Staging in an intercalation compound, with V₃, V₄, V₅, V₆, V₇ and μ

Each gallery of an infinite layered host is empty or full, n = 0 or 1, and full galleries must be at least 3 apart. The energy is the sum over i of w = V₃nᵢ₋₃nᵢ + V₄nᵢ₋₄nᵢ + V₅nᵢ₋₅nᵢ + V₆nᵢ₋₆nᵢ + V₇nᵢ₋₇nᵢ − μnᵢ. Bound the least energy per gallery, E₀, over all sequences, for (V₃, V₄, V₅, V₆, V₇, μ) = (−1, 4, 1, 3, −1, 3), (3, 2, −2, −1, 1, 8) and (−1, 2, −5, 4, −1, 5).

A sequence is a walk v → v′ on 19 states, the last seven symbols, and w(x) is the cost of appending x, with × if that is forbidden. For any function u, u(v′) − u(v) telescopes, so E₀ ≥ min [w + u(v′) − u(v)] over all steps. Any cycle's mean cost is an upper bound, and the best u reaches the minimum mean cycle.

For (−1, 4, 1, 3, −1, 3), no step is cheaper than appending 1 to 1000100, so E₀ ≥ −1 − 1 − 3 = −5. Howard's policy iteration chooses one step p from each state, at first the cheapest. It keeps the best cycle, reroutes the states that miss it, and solves u(v) = w − (cycle mean) + u(v′) along p. The next round takes the steps of least w + u(v′). The table gives each round's p, after rerouting, and its u.

v | w(0) | w(1) | p₁ | u₁ | p₂ | u₂ | p₃ | u₃ | p₄ | u₄
0000000 | 0 | −3 | 1 | −16/3 | 1 | −17/7 | 1 | −29/7 | 1 | −11/5
0000001 | 0 | × | 0 | −8/3 | 0 | 0 | 0 | −13/7 | 0 | 0
0000010 | 0 | × | 0 | −3 | 0 | −4/7 | 0 | −18/7 | 0 | −4/5
0000100 | 0 | −4 | 1 | −10/3 | 0 | −8/7 | 1 | −23/7 | 1 | −8/5
0001000 | 0 | 1 | 0 | −4 | 0 | −12/7 | 0 | −3 | 0 | −4/5
0001001 | 0 | × | 0 | 1/3 | 0 | 0 | 0 | 0 | 0 | 8/5
0010000 | 0 | −2 | 1 | −13/3 | 0 | −16/7 | 0 | −26/7 | 0 | −8/5
0010001 | 0 | × | 0 | −11/3 | 0 | −23/7 | 0 | −20/7 | 0 | −1
0010010 | 0 | × | 0 | 0 | 0 | −4/7 | 0 | −5/7 | 0 | 4/5
0100000 | 0 | 0 | 0 | −6 | 0 | −20/7 | 0 | −31/7 | 0 | −12/5
0100001 | 0 | × | 0 | −8/3 | 0 | 0 | 0 | −13/7 | 0 | 0
0100010 | 0 | × | 0 | −4 | 0 | −27/7 | 0 | −25/7 | 0 | −9/5
0100100 | 0 | −1 | 1 | −1/3 | 0 | −8/7 | 0 | −10/7 | 0 | 0
1000000 | 0 | −4 | 1 | −19/3 | 1 | −24/7 | 1 | −36/7 | 1 | −16/5
1000001 | 0 | × | 0 | −8/3 | 0 | 0 | 0 | −13/7 | 0 | 0
1000010 | 0 | × | 0 | −3 | 0 | −4/7 | 0 | −18/7 | 0 | −4/5
1000100 | 0 | −5 | 1 | −13/3 | 1 | −31/7 | 1 | −30/7 | 1 | −13/5
1001000 | 0 | 0 | 0 | −4 | 0 | −12/7 | 1 | −15/7 | 0 | −4/5
1001001 | 0 | × | 0 | 1/3 | 0 | 0 | 0 | 0 | 0 | 8/5

Gaps are relative to the full range of the energy per gallery, from the minimum to the maximum mean cycle, 21/20.
Round 1: repeating (010) gives E₀ ≤ −1/3. The worst step, 0100100 → 1001000, gives E₀ ≥ −4 + 1/3 = −11/3, a gap of 317%.
Round 2: repeating (0000001) gives E₀ ≤ −4/7. The worst step, 0000100 → 0001001, gives E₀ ≥ −4 + 8/7 = −20/7, a gap of 218%.
Round 3: repeating (0001001) gives E₀ ≤ −5/7. The worst step, 1001000 → 0010000, gives E₀ ≥ −26/7 + 15/7 = −11/7, a gap of 82%.
Round 4: repeating (0010000001) gives E₀ ≤ −4/5. Take u = u₄. Then no excess Δ = w + u(v′) − u(v) + 4/5 is negative:

v | u | Δ(0) | Δ(1)
0000000 | −11/5 | 4/5 | 0
0000001 | 0 | 0 | ×
0000010 | −4/5 | 0 | ×
0000100 | −8/5 | 8/5 | 0
0001000 | −4/5 | 0 | 8/5
0001001 | 8/5 | 0 | ×
0010000 | −8/5 | 0 | 2/5
0010001 | −1 | 0 | ×
0010010 | 4/5 | 0 | ×
0100000 | −12/5 | 0 | 16/5
0100001 | 0 | 0 | ×
0100010 | −9/5 | 0 | ×
0100100 | 0 | 0 | 7/5
1000000 | −16/5 | 9/5 | 0
1000001 | 0 | 0 | ×
1000010 | −4/5 | 0 | ×
1000100 | −13/5 | 13/5 | 0
1001000 | −4/5 | 0 | 3/5
1001001 | 8/5 | 0 | ×

Δ vanishes along 0001001 → 0010010 → 0100100 → 1001000 → 0010000 → 0100000 → 1000000 → 0000001 → 0000010 → 0000100 → 0001001, which repeats (0000001001), with spacings 7 and 3, so E₀ = (V₃ + V₇ − 2μ)/10 = −4/5. No other cycle ties. A cheapest fault, …(0000001001) 00001001 (0000001001)…, pays 2/5 on 0010000 → 0100001. Now vary μ alone. As E₀ is concave, certificates at the crossings and limits (not shown) prove the whole table.

a ground state | E₀ | range
(0) | 0 | μ ≤ −1
(0000001001) | (−1 − μ)/5 | −1 ≤ μ ≤ 4
(0001001) | (1 − 2μ)/7 | 4 ≤ μ ≤ 11
(001) | (2 − μ)/3 | μ ≥ 11

For (3, 2, −2, −1, 1, 8), no step is cheaper than appending 1 to 0010000, so E₀ ≥ −2 − 8 = −10.

v | w(0) | w(1) | p₁ | u₁ | p₂ | u₂ | p₃ | u₃
0000000 | 0 | −8 | 1 | −3 | 1 | −3 | 1 | −3
0000001 | 0 | × | 0 | 3 | 0 | 3 | 0 | 3
0000010 | 0 | × | 0 | 1 | 0 | 1 | 0 | 1
0000100 | 0 | −5 | 1 | −1 | 1 | −1 | 1 | −1
0001000 | 0 | −6 | 1 | 0 | 0 | −3 | 0 | −3
0001001 | 0 | × | 0 | 2 | 0 | 2 | 0 | 2
0010000 | 0 | −10 | 1 | −5 | 1 | −5 | 1 | −5
0010001 | 0 | × | 0 | 4 | 0 | 4 | 0 | 3
0010010 | 0 | × | 0 | 0 | 0 | 0 | 0 | 0
0100000 | 0 | −9 | 1 | −4 | 1 | −4 | 1 | −4
0100001 | 0 | × | 0 | 3 | 0 | 3 | 0 | 3
0100010 | 0 | × | 0 | 2 | 0 | 2 | 0 | 1
0100100 | 0 | −6 | 1 | −2 | 1 | −2 | 1 | −2
1000000 | 0 | −7 | 1 | −2 | 1 | −2 | 1 | −2
1000001 | 0 | × | 0 | 3 | 0 | 3 | 0 | 3
1000010 | 0 | × | 0 | 1 | 0 | 1 | 0 | 1
1000100 | 0 | −4 | 1 | 0 | 1 | 0 | 0 | −1
1001000 | 0 | −5 | 1 | 1 | 0 | −3 | 0 | −3
1001001 | 0 | × | 0 | 2 | 0 | 2 | 0 | 2

Gaps are relative to the full range, 2.
Round 1: repeating (010) gives E₀ ≤ −2. The worst step, 1001000 → 0010000, gives E₀ ≥ −5 − 1 = −6, a gap of 200%.
Round 2: repeating (010) gives E₀ ≤ −2. The worst step, 1000100 → 0001000, gives E₀ ≥ −3, a gap of 50%.
Round 3: repeating (010) gives E₀ ≤ −2. Take u = u₃. Then no excess Δ = w + u(v′) − u(v) + 2 is negative:

v | u | Δ(0) | Δ(1)
0000000 | −3 | 2 | 0
0000001 | 3 | 0 | ×
0000010 | 1 | 0 | ×
0000100 | −1 | 0 | 0
0001000 | −3 | 0 | 2
0001001 | 2 | 0 | ×
0010000 | −5 | 3 | 0
0010001 | 3 | 0 | ×
0010010 | 0 | 0 | ×
0100000 | −4 | 4 | 0
0100001 | 3 | 0 | ×
0100010 | 1 | 0 | ×
0100100 | −2 | 1 | 0
1000000 | −2 | 1 | 0
1000001 | 3 | 0 | ×
1000010 | 1 | 0 | ×
1000100 | −1 | 0 | 1
1001000 | −3 | 0 | 3
1001001 | 2 | 0 | ×

Δ vanishes along 1001001 → 0010010 → 0100100 → 1001001, which repeats (001), which is stage 3, so E₀ = (V₃ + V₆ − μ)/3 = −2. The only other such cycle, (00001), shares no state with it, so there is no residual entropy. Now vary μ alone.

a ground state | E₀ | range
(0) | 0 | μ ≤ −2
(00001) | (−2 − μ)/5 | −2 ≤ μ ≤ 8
(001) | (2 − μ)/3 | μ ≥ 8

For (−1, 2, −5, 4, −1, 5), no step is cheaper than appending 1 to 0010000, so E₀ ≥ −5 − 5 = −10.

v | w(0) | w(1) | p₁ | u₁ | p₂ | u₂ | p₃ | u₃
0000000 | 0 | −5 | 1 | −23/3 | 1 | 1 | 1 | 1
0000001 | 0 | × | 0 | −10/3 | 0 | 4 | 0 | 4
0000010 | 0 | × | 0 | −4 | 0 | 2 | 0 | 2
0000100 | 0 | −6 | 1 | −14/3 | 0 | 0 | 0 | 0
0001000 | 0 | −3 | 1 | −20/3 | 0 | −2 | 0 | −2
0001001 | 0 | × | 0 | 2/3 | 0 | 4 | 0 | 4
0010000 | 0 | −10 | 1 | −38/3 | 1 | −4 | 1 | −4
0010001 | 0 | × | 0 | −13/3 | 0 | 4 | 0 | 3
0010010 | 0 | × | 0 | 0 | 0 | 2 | 0 | 2
0100000 | 0 | −1 | 1 | −11/3 | 0 | 2 | 0 | 2
0100001 | 0 | × | 0 | −10/3 | 0 | 4 | 0 | 4
0100010 | 0 | × | 0 | −5 | 0 | 2 | 0 | 1
0100100 | 0 | −2 | 1 | −2/3 | 0 | 0 | 0 | 0
1000000 | 0 | −6 | 1 | −26/3 | 1 | 0 | 1 | 0
1000001 | 0 | × | 0 | −10/3 | 0 | 4 | 0 | 4
1000010 | 0 | × | 0 | −4 | 0 | 2 | 0 | 2
1000100 | 0 | −7 | 1 | −17/3 | 0 | 0 | 1 | −1
1001000 | 0 | −4 | 1 | −23/3 | 0 | −2 | 0 | −2
1001001 | 0 | × | 0 | 2/3 | 0 | 4 | 0 | 4

Gaps are relative to the full range, 2.
Round 1: repeating (010) gives E₀ ≤ −2/3. The worst step, 0100100 → 1001000, gives E₀ ≥ −23/3 + 2/3 = −7, a gap of 317%.
Round 2: repeating (00100) gives E₀ ≤ −2. The worst step, 1000100 → 0001001, gives E₀ ≥ −7 + 4 = −3, a gap of 50%.
Round 3: repeating (00100) gives E₀ ≤ −2. Take u = u₃. Then no excess Δ = w + u(v′) − u(v) + 2 is negative:

v | u | Δ(0) | Δ(1)
0000000 | 1 | 2 | 0
0000001 | 4 | 0 | ×
0000010 | 2 | 0 | ×
0000100 | 0 | 0 | 0
0001000 | −2 | 0 | 4
0001001 | 4 | 0 | ×
0010000 | −4 | 8 | 0
0010001 | 3 | 0 | ×
0010010 | 2 | 0 | ×
0100000 | 2 | 0 | 3
0100001 | 4 | 0 | ×
0100010 | 1 | 0 | ×
0100100 | 0 | 0 | 4
1000000 | 0 | 3 | 0
1000001 | 4 | 0 | ×
1000010 | 2 | 0 | ×
1000100 | −1 | 1 | 0
1001000 | −2 | 0 | 3
1001001 | 4 | 0 | ×

Δ vanishes along 0100001 → 1000010 → 0000100 → 0001000 → 0010000 → 0100001, which repeats (00001), which is stage 5, so E₀ = (V₅ − μ)/5 = −2. Other cycles, such as (00001001), have no excess either. In all, 10 steps on 9 states lie on such cycles. The largest eigenvalue of their adjacency matrix is the root 1.1148 of x⁸ − x³ − 1, whose logarithm, 0.109, is the residual entropy per gallery. Now vary μ alone.

a ground state | E₀ | range
(0) | 0 | μ ≤ −5
(00001) | (−5 − μ)/5 | −5 ≤ μ ≤ 5
(00001001) | (−3 − μ)/4 | 5 ≤ μ ≤ 17
(0001001) | (−1 − 2μ)/7 | 17 ≤ μ ≤ 24
(001) | (3 − μ)/3 | μ ≥ 24